One electron on the bare nuclei of C₂H₂F₃NO (SMILES NC(=O)C(F)(F)F)

The 9 nuclei of C₂H₂F₃NO are fixed by this idealized Z-matrix, in bohr and degrees:
N1
C2 N1 2.6
O3 C2 2.35 N1 119
C4 C2 2.9 N1 116 O3 180
F5 C4 2.55 C2 113 N1 120
F6 C4 2.6 C2 112 N1 0
F7 C4 2.55 C2 113 N1 −120
H8 N1 1.9 C2 118 O3 0
H9 N1 1.9 C2 122 O3 180
One nonrelativistic electron in ℝ³ has H = −½Δ − Σ Zᵢ/rᵢ in atomic units. We enclose the deepest levels of this ion, C₂H₂F₃NO⁵⁵⁺.

Bounds are rounded outwards (lower ones down, upper ones up). Percentages come from the printed numbers.

Near a nucleus Z, the other 8 attract by Φ + U₁ + U₂ + …, where the multipole Uₗ has the angular mean square (Mₗrˡ)²/(2l+1), so M₁ is the field. Its 1s level should be near e = −Z²/2 − Φ. Distances are shown rounded, but all sums use them unrounded.
N1: Φ = 6/2.6 + 8/4.27 + 6/4.67 + 2×9/6.47 + 9/5.01 + 2×1/1.9 ≈ 11.099, so e ≈ −35.599. The fields, 0.89 from C2, 0.44 from O3, 0.36 from F6, 0.28 from H8 and 4 more, combine to M₁ = 1.79; M₂ = 0.512 and M₃ = 0.221.
C2: Φ = 7/2.6 + 8/2.35 + 6/2.9 + 2×9/4.55 + 9/4.56 + 1/3.87 + 1/3.95 ≈ 14.606, so e ≈ −32.606. The fields, 1.4 from O3, 1.0 from N1, 0.71 from C4, 0.43 from F5 and 4 more, combine to M₁ = 0.508; M₂ = 0.765 and M₃ = 0.417.
O3: Φ = 7/4.27 + 6/2.35 + 6/4.66 + 2×9/5.67 + 9/6.79 + 1/4.65 + 1/5.998 ≈ 10.360, so e ≈ −42.360. The fields, 1.1 from C2, 0.38 from N1, 0.28 from F5, 0.28 from F7 and 4 more, combine to M₁ = 2.27; M₂ = 0.597 and M₃ = 0.205.
C4: Φ = 7/4.67 + 6/2.9 + 8/4.66 + 2×9/2.55 + 9/2.6 + 1/6.41 + 1/4.98 ≈ 16.162, so e ≈ −34.162. The fields, 1.4 from F5, 1.4 from F7, 1.3 from F6, 0.71 from C2 and 4 more, combine to M₁ = 0.207; M₂ = 0.100 and M₃ = 0.536.
F5 and F7: Φ = 7/6.47 + 6/4.55 + 8/5.67 + 6/2.55 + 9/4.12 + 9/4.07 + 1/8.06 + 1/6.83 ≈ 10.833, so e ≈ −51.333. The fields at F5, 0.92 from C4, 0.54 from F7, 0.53 from F6, 0.29 from C2 and 4 more, combine to M₁ = 2.32; M₂ = 0.527 and M₃ = 0.147.
F6: Φ = 7/5.01 + 6/4.56 + 8/6.79 + 6/2.6 + 2×9/4.12 + 1/6.91 + 1/4.29 ≈ 10.943, so e ≈ −51.443. The fields, 0.89 from C4, 0.53 from F5, 0.53 from F7, 0.29 from C2 and 4 more, combine to M₁ = 2.25; M₂ = 0.490 and M₃ = 0.138.

Cutting space into disjoint balls and their exterior, with Neumann conditions, lowers every level. For a nucleus alone in a ball of radius d, the slopes of hydrogen's regular s and p solutions at Zd give floors, in units of Z²: F (d = 1) has its first two levels above −0.501×81 and −0.149×81; O (d = 0.7) has its first two levels above −0.503×64 and −0.181×64; N (d = 0.8) has its first two levels above −0.503×49 and −0.181×49; C (d = 0.8) has its first two levels above −0.509×36 and −0.193×36; H (d = 0.5) has no level under −3.056. In C4's ball the others attract by at most Σ Z/(distance − 0.8) ≈ 7/3.87 + 6/2.1 + 8/3.86 + 2×9/1.75 + 9/1.8 + 1/5.61 + 1/4.18, which rounds up to 22.5. The exterior's potential is harmonic, so it is lowest on some ball's surface. For each ball, here are that attraction, the floors under its first two levels, and the floor under the potential on its surface.
ball | others | first | second | surface
N1 | 14.4 | −39.1 | −23.3 | −23.2
C2 | 19.8 | −38.2 | −26.8 | −27.3
O3 | 12.7 | −44.9 | −24.3 | −24.2
C4 | 22.5 | −40.9 | −29.5 | −30.0
F5, F7 | 14.7 | −55.3 | −26.8 | −23.7
F6 | 14.9 | −55.5 | −27.0 | −23.9
H9 (the worst H) | 15.2 | −18.3 | – | −17.2
So at most 7 levels lie under ρ = −30, set by C4's surface, and the ground energy is at least −55.5, against −1568 for the united atom.

With that count, Temple's lower bound lies about σ²/(−30 − e) under the energy of a trial function with variance σ². A plain 1s has σ² ≈ M₁²/Z² + 9M₂²/2Z⁴ + 45M₃²/Z⁶. The factor 1 + Σ Uₗ(1/(lZ²) + r/((l+1)Z)), over l ≤ L, cancels those multipoles and gains about 9M₁²/4Z⁴ + 15M₂²/2Z⁶ + 525M₃²/8Z⁸.
N1: σ² ≈ 1.79²/49 + 0.512²/534 + 0.221²/2614 ≈ 0.066, and with every remainder bounded it is at most 0.067, costing 0.067/5.60 = 0.012. Polarizing gains 0.0030 + 1.7×10⁻⁵ + 5.6×10⁻⁷, and leaves σ² ≤ 0.00081, 0.00011, 8.1×10⁻⁵ for L = 1, 2, 3.
C2: σ² ≈ 0.508²/36 + 0.765²/288 + 0.417²/1037 ≈ 0.0094, and with every remainder bounded it is at most 0.0096, costing 0.0096/2.61 = 0.0037. Polarizing gains 0.00045 + 9.4×10⁻⁵ + 6.8×10⁻⁶, and leaves σ² ≤ 0.0024, 0.00022, 2.5×10⁻⁵ for L = 1, 2, 3.
O3: σ² ≈ 2.27²/64 + 0.597²/910 + 0.205²/5825 ≈ 0.081, and with every remainder bounded it is at most 0.081, costing 0.081/12.4 = 0.0065. Polarizing gains 0.0028 + 1.0×10⁻⁵ + 1.6×10⁻⁷, and leaves σ² ≤ 0.00066, 7.5×10⁻⁵, 6.3×10⁻⁵ for L = 1, 2, 3.
C4: σ² ≈ 0.207²/36 + 0.10²/288 + 0.536²/1037 ≈ 0.0015, and with every remainder bounded it is at most 0.0017, costing 0.0017/4.16 = 0.00041. Polarizing gains 7.4×10⁻⁵ + 1.6×10⁻⁶ + 1.1×10⁻⁵, and leaves σ² ≤ 0.00038, 0.00034, 2.7×10⁻⁵ for L = 1, 2, 3.
F5 and F7: σ² ≈ 2.32²/81 + 0.527²/1458 + 0.147²/11810 ≈ 0.067, and with every remainder bounded it is at most 0.067, costing 0.067/21.3 = 0.0031. Polarizing gains 0.0018 + 3.9×10⁻⁶ + 3.3×10⁻⁸, and leaves σ² ≤ 0.00031, 2.9×10⁻⁵, 2.6×10⁻⁵ for L = 1, 2, 3.
F6: σ² ≈ 2.25²/81 + 0.490²/1458 + 0.138²/11810 ≈ 0.063, and with every remainder bounded it is at most 0.063, costing 0.063/21.4 = 0.0029. Polarizing gains 0.0017 + 3.4×10⁻⁶ + 2.9×10⁻⁸, and leaves σ² ≤ 0.00027, 2.6×10⁻⁵, 2.3×10⁻⁵ for L = 1, 2, 3.

Lehmann's method treats the 7 functions together: if (H−λ)(H−ρ) is negative on the span of m of them, m levels lie between λ and ρ. Terms between sites are bounded by Cauchy–Schwarz. This and Ritz's upper bounds take 0.9 s of interval arithmetic. The table has each level's enclosure without polarization, its widths before rounding as L grows, and the best enclosure.
level | near | L=0 | widths at L=1, 2, 3 | best | width/Φ
1 | F6 | [−51.4462, −51.4432] | 1×10⁻⁵, 1×10⁻⁶, 9×10⁻⁷ | [−51.4449842, −51.4449832] | 9×10⁻⁶%
2 | F5/F7 | [−51.3358, −51.3325] | 1×10⁻⁵, 1×10⁻⁶, 1×10⁻⁶ | [−51.334416, −51.334414] | 2×10⁻⁵%
3 | F5/F7 | [−51.3358, −51.3325] | 1×10⁻⁵, 1×10⁻⁶, 1×10⁻⁶ | [−51.334416, −51.334414] | 2×10⁻⁵%
4 | O3 | [−42.3669, −42.3603] | 5×10⁻⁵, 5×10⁻⁶, 4×10⁻⁶ | [−42.363171, −42.363165] | 6×10⁻⁵%
5 | N1 | [−35.612, −35.599] | 0.0001, 2×10⁻⁵, 1×10⁻⁵ | [−35.60224, −35.60221] | 0.0003%
6 | C4 | [−34.16194, −34.16154] | 9×10⁻⁵, 8×10⁻⁵, 7×10⁻⁶ | [−34.161642, −34.161634] | 5×10⁻⁵%
7 | C2 | [−32.6101, −32.6063] | 0.0009, 8×10⁻⁵, 1×10⁻⁵ | [−32.60694, −32.60692] | 0.0001%

F5 and F7, 4.07 apart, have an element of H − e of at most 2×10⁻⁹ between their functions. Levels 2 and 3 aren't resolved, and differ by at most 2.0×10⁻⁶. The F levels spread over at least 0.110, from F6 up to F5/F7. The C levels spread over at least 1.55, from C4 up to C2. To more digits N1's e is in [−35.5991789, −35.5991788], so level 5 lies between 0.00303 and 0.00307 below it. The balls' −55.5 was 7.9% too low.